Casimir bounds for Fe₃Ni₃ as a triangle with a dangling site on each vertex

Sites 1, 2, 3 are Fe³⁺ (s = 5/2); sites 4, 5, 6 are Ni²⁺ (s = 1). H = Σ J Sᵢ·Sⱼ over 6 bonds (model values, cm⁻¹):
J = 60 on 1–2, 1–3, 2–3
J = 40 on 1–4, 2–5, 3–6
Bound E₀, the lowest of its 5832 energies, by splitting H into solvable pieces.

Bounds are rounded outwards (lower ones down, upper ones up). Gaps, the slack and its shares come from the printed numbers.

If H is a sum of pieces, E₀ is at least the sum of their lowest eigenvalues. S(A) sums the spins on the sites A, so S(A)² = Σ s(s+1) + 2Σ Sᵢ·Sⱼ. Two such spins of sizes a and b, coupled to c (written a ⊗ b → c), have S(A)·S(B) = [c(c+1) − a(a+1) − b(b+1)]/2. Images are under the 6 symmetries generated by (2 3)(5 6) and (1 2)(4 5).

Minimizing each bond, E₀ ≥ −3×60×(5/2)×(5/2 + 1) − 3×40×1×(5/2 + 1) = −1995. That would need S₁·S(2,3,4) = −2×8.75 − 3.5 = −21, below its minimum −17.5.

A star is a site with some of its neighbours. A linear program shares the couplings among stars:
  30 S₁·S(2,3,4) ≥ −30×(5/2)×(6 + 1) = −525; likewise S₂·S(1,3,5) and S₃·S(1,2,6)
  10 S₁·S₄ ≥ −10×1×(5/2 + 1) = −35; likewise S₂·S₅ and S₃·S₆
Pairs in several pieces get their full J: 2×30 = 60 on 1–2; 30 + 10 = 40 on 1–4 (and pairs equivalent by symmetry). So E₀ ≥ −3×525 − 3×35 = −1680. No weights do better: ⟨Sᵢ·Sⱼ⟩ = −7 on 1–2, 1–3, 2–3; −3.5 on 1–4, 2–5, 3–6 obeys all such inequalities at this energy. But it makes S(1,2,3)² = 26.25 + 2×(−3×7) = −15.75, below its minimum 0.75.

Adding triangles:
  30 S(1,2,3)² ≥ 30×(1/2)×(3/2) = 22.5
  40 S₁·S₄ ≥ −40×1×(5/2 + 1) = −140; likewise S₂·S₅ and S₃·S₆
Subtract the squares' s(s+1) terms, 90×8.75 = 787.5. So E₀ ≥ 22.5 − 3×140 − 787.5 = −1185.

S(A)², S(B)² and S(A)·S(B) commute, so mixed pieces are solvable too, bonded or not:
  3 S(1…6)² ≥ 3×(1/2)×(3/2) = 2.25
  12.4 S(1,2)·S(3,4,5) + 8.7 S(1,2)² + 4.1 S(3,4,5)² is least at 3 ⊗ 9/2 → 3/2: 12.4×(−16.5) + 8.7×12 + 4.1×24.75 = 1.275 [3 images]
  −9.4 S₄·S(2,3,5,6) + 2.3 S(2,3,5,6)² is least at 1 ⊗ 2 → 3: −9.4×2 + 2.3×6 = −5 [3 images]
  −21.8 S₄·S(2,3) + 3.6 S(2,3)² is least at 1 ⊗ 3 → 4: −21.8×3 + 3.6×12 = −22.2 [3 images]
Pairs in several pieces get their full J: 17.4 + 2×12.4 + 7.2 + 6 + 4.6 = 60 on 1–2; 2×12.4 + 6 + 2×4.6 = 40 on 1–4; 12.4 + 8.2 + 6 + 4.6 − 9.4 − 21.8 = 0 on 1–5; 8.2 + 6 + 4.6 − 2×9.4 = 0 on 4–5 (and pairs equivalent by symmetry). Subtract the squares' s(s+1) terms, 108.9×8.75 + 47.4×2 = 1047.675. So E₀ ≥ 2.25 + 3×1.275 − 3×5 − 3×22.2 − 1047.675 = −1123.2.

Any state's mean energy bounds E₀ from above. A collinear state with 2, 3, 4 down frustrates 2–3 and gives −2×375 − 3×100 + 375 = −675. In a coupled state Sᵢ acts as gᵢS(A) (projection theorem), with g = 1 at first. Joining A to B adds the energy K times the product S(A)·S(B), where K = Σ J gᵢgⱼ over the bonds between them:
  S₂ with S₅, 5/2 ⊗ 1 → 3/2: product (3.75 − 8.75 − 2)/2 = −3.5, K = 40, energy −140; g scales by (8.75 − 3.5)/3.75 = 7/5 and −2/5.
  S₁ with S₄, 5/2 ⊗ 1 → 3/2: product (3.75 − 8.75 − 2)/2 = −3.5, K = 40, energy −140; g scales by (8.75 − 3.5)/3.75 = 7/5 and −2/5.
  S(1,4) with S(2,5), 3/2 ⊗ 3/2 → 2: product (6 − 3.75 − 3.75)/2 = −0.75, K = 60×(7/5)×(7/5) = 117.6, energy −88.2; g scales by 1/2 and 1/2.
  S(1,2,4,5) with S₆, 2 ⊗ 1 → 3: product (12 − 6 − 2)/2 = 2, K = 0, energy 0; g scales by (6 + 2)/12 = 2/3 and 1/3.
  S(1,2,4,5,6) with S₃, 3 ⊗ 5/2 → 1/2: product (0.75 − 12 − 8.75)/2 = −10, K = 2×60×(7/15) + 40×(1/3) = 208/3, energy −2080/3.
So E₀ ≤ −2×140 − 88.2 − 2080/3 = −15923/15, with S = 1/2.

method | certified E₀ | relative gap to −1097.1
6 bonds | ≥ −1995.0 | 82%
+ 12 stars | ≥ −1680.0 | 53%
+ 1 triangle | ≥ −1185.0 | 8.0%
10 pieces as above | ≥ −1123.2 | 2.4%
best mixed pieces found (<0.1 s) | ≥ −1122.7 | 2.3%
SDP, ⟨O†O⟩ ≥ 0 for O linear in the spins (4 moments, <0.1 s) | ≥ −1289.5 | 18%
SDP, O quadratic (30 moments, <0.1 s) | ≥ −1119.1 | 2.0%
collinear | ≤ −675.0 | 38%
coupled | ≤ −1061.5 | 3.2%
diagonalization (blocks ≤ 120, <0.1 s) | −1097.2 to −1097.1 | 0

Uncertified ⟨Sᵢ·Sⱼ⟩, averaged over images, in one of the degenerate ground states (coupled state in brackets): −3.95 (−3.60) on 1–2, −3.22 (−3.44) on 1–4. The last split's slack, −1097.1 + 1123.2 = 26.1, divides among its pieces by how far their means in that state (from unrounded correlations) exceed their minima:
piece | mean | minimum | share with images
12.4 S(1,2)·S(3,4,5) + 8.7 S(1,2)² + 4.1 S(3,4,5)² | 4.5 | 1.275 | 37%
−21.8 S₄·S(2,3) + 3.6 S(2,3)² | −19.4 | −22.2 | 32%
−9.4 S₄·S(2,3,5,6) + 2.3 S(2,3,5,6)² | −2.3 | −5 | 31%
3 S(1…6)² | 2.25 | 2.25 | 0%

Diagonalization finds S = 1/2 for the ground state. It puts other total spins, led by 3/2, above −1052.0, so at least 45.1 cm⁻¹ higher.